Partition function of an Ising spin glass on the tesseract

Spins σ = ±1 on sites a to p have H = −ΣJσσ′ over 32 bonds.
J = 1: ab, cg, dl, ef, eg, fh, fn, gh, hp, ik, kl, mn
J = −1: ac, ae, ai, bd, bf, bj, cd, ck, dh, em, go, ij, im, jl, jn, ko, lp, mo, np, op
Bound ln Z at kT = 2.

Bounds are rounded outwards (lower ones down, upper ones up), and the gaps between them come from the printed numbers.

As a trial state, keep only the tree ac, ae, bf, cg, dh, ef, em, gh, go, hp, im, jn, kl, lp, np. Correlations multiply along it, with t = tanh(1/2) = 0.4621, so the other bonds' J⟨σσ⟩ are: ab via ef, t³; ai via em, t³; bd via feacgh, −t⁷; bj via feacghpn, t⁹; cd via gh, t³; ck via ghpl, t⁵; dl via hp, t³; eg via ac, t³; fh via eacg, t⁵; fn via eacghp, −t⁷; ij via meacghpn, −t⁹; ik via meacghpl, −t⁹; jl via np, t³; ko via lphg, −t⁵; mn via eacghp, t⁷; mo via eacg, −t⁵; op via gh, t³. Gibbs–Bogoliubov adds (7t³ − t⁷ − t⁹)/T to 16 ln 2 + 15 ln cosh(1/2), so ln Z ≥ 13.234. Retuning the tree's correlations gives 13.587, with cg moving most, to 0.82.

If a random tree contains each bond with probability ρ, then H is the mean of tree models with couplings J/ρ, and convexity bounds ln Z from above. With the three trees
ac, ae, bf, bj, dh, dl, em, fn, gh, hp, ij, ik, ko, mo, np
ab, ai, cd, ck, dh, eg, em, fh, gh, go, im, jl, kl, mn, op
ac, bd, bj, cg, ef, eg, go, hp, ik, jn, kl, lp, mn, np, op
equally likely, ln Z ≤ 16 ln 2 + (19/3) ln cosh(3/2) + (26/3) ln cosh(3/4) ≤ 18.747. Over all 42,467,328 spanning trees, ρ is the effective resistance: 15/32 on every bond. That gives 18.373.

Any n sites can hold Σρ ≤ n − 1, and within that limit the best ρ evens out |J|/ρ. The densest part is the whole graph, with Σ|J| = 32 for 15 tree bonds. So ln Z ≤ 16 ln 2 + 15 ln cosh(16/15) ≤ 18.373, whatever the signs.

Splitting Z by the relative signs of some spins merges them into one, which feels the sum of their fields. Each line bounds one branch's ln Z with its own best ρ, after any constant ΣJσσ′/T among the merged spins.
a = d: field −2c − e − h − i + l; 15 ln 2 + 13 ln cosh(14/13) + ln cosh(1) ≤ 17.2473
a = −d: field 2b − e + h − i − l; 15 ln 2 + 13 ln cosh(14/13) + ln cosh(1) ≤ 17.2473
a = d = j: field −b − 2c − e − h − 2i − n; 14 ln 2 + 11 ln cosh(12/11) + 2 ln cosh(1) ≤ 16.1231
a = d = −j: field b − 2c − e − h + 2l + n; 14 ln 2 + 11 ln cosh(12/11) + 2 ln cosh(1) ≤ 16.1231
a = −d = j: field b − e + h − 2i − 2l − n; 14 ln 2 + 11 ln cosh(12/11) + 2 ln cosh(1) ≤ 16.1231
a = −d = −j: field 3b − e + h + n; 14 ln 2 + ln cosh(3/2) + 8 ln cosh(1) + 4 ln cosh(7/8) ≤ 15.3981
a = d = j = f: field −2b − 2c − 2i; 13 ln 2 + 4 ln cosh(1) + 8 ln cosh(7/8) ≤ 13.4827
a = d = j = −f: field −2c − 2e − 2h − 2i − 2n; 13 ln 2 + 10 ln cosh(6/5) + ln cosh(1) ≤ 15.3816
a = d = −j = f: field −2c + 2l + 2n; 13 ln 2 + 11 ln cosh(1) ≤ 13.7826
a = d = −j = −f: field 2b − 2c − 2e − 2h + 2l; 13 ln 2 + 8 ln cosh(9/8) + 4 ln cosh(1) ≤ 15.0026
a = −d = j = f: field 2h − 2i − 2l; 13 ln 2 + 11 ln cosh(1) ≤ 13.7826
a = −d = j = −f: field 2b − 2e − 2i − 2l − 2n; 13 ln 2 + 8 ln cosh(9/8) + 4 ln cosh(1) ≤ 15.0026
a = −d = −j = f: field 2b + 2h + 2n; 13 ln 2 + 4 ln cosh(1) + 8 ln cosh(7/8) ≤ 13.4827
a = −d = −j = −f: field 4b − 2e; 13 ln 2 + ln cosh(2) + ln cosh(1) + 10 ln cosh(4/5) ≤ 13.6773
The table sums Z over these branches and those of further splits, giving each its own retuned tree for the lower bound. The spins are picked greedily for the upper bound, in an untimed search. Gaps are relative to ln Z − 16 ln 2, which by enumeration is 3.653.
spins merged | ln Z ≥ | ln Z ≤ | gap | time
ad | 13.742 | 17.941 | 115% | 0.2 s
adj | 13.959 | 17.372 | 93% | 0.3 s
adjf | 14.253 | 16.562 | 63% | 0.4 s
adjfm | 14.363 | 16.292 | 53% | 0.8 s
adjfmk | 14.480 | 15.747 | 35% | 1 s
adjfmkp | 14.613 | 15.232 | 17% | 2 s
adjfmkpg | 14.743 | 14.744 | 0.027% | 0.4 s

Of 24 rings of 4 bonds, 14 are frustrated. Enumeration gives the levels −20 (×16), −16 (×288), −12 (×2000), −8 (×7040), … and ln Z = 14.743. Bethe's choice ρ = 1 gives 14.934, which the bounds already show to be too high. At other temperatures, without branching, ln Z is bounded as follows.
T | tree ≥ | exact | reweighted ≤
8 | 11.20 | 11.34 | 11.62
4 | 11.58 | 12.07 | 13.13
1 | 22.20 | 23.09 | 32.91
1/2 | 42.08 | 42.78 | 64.70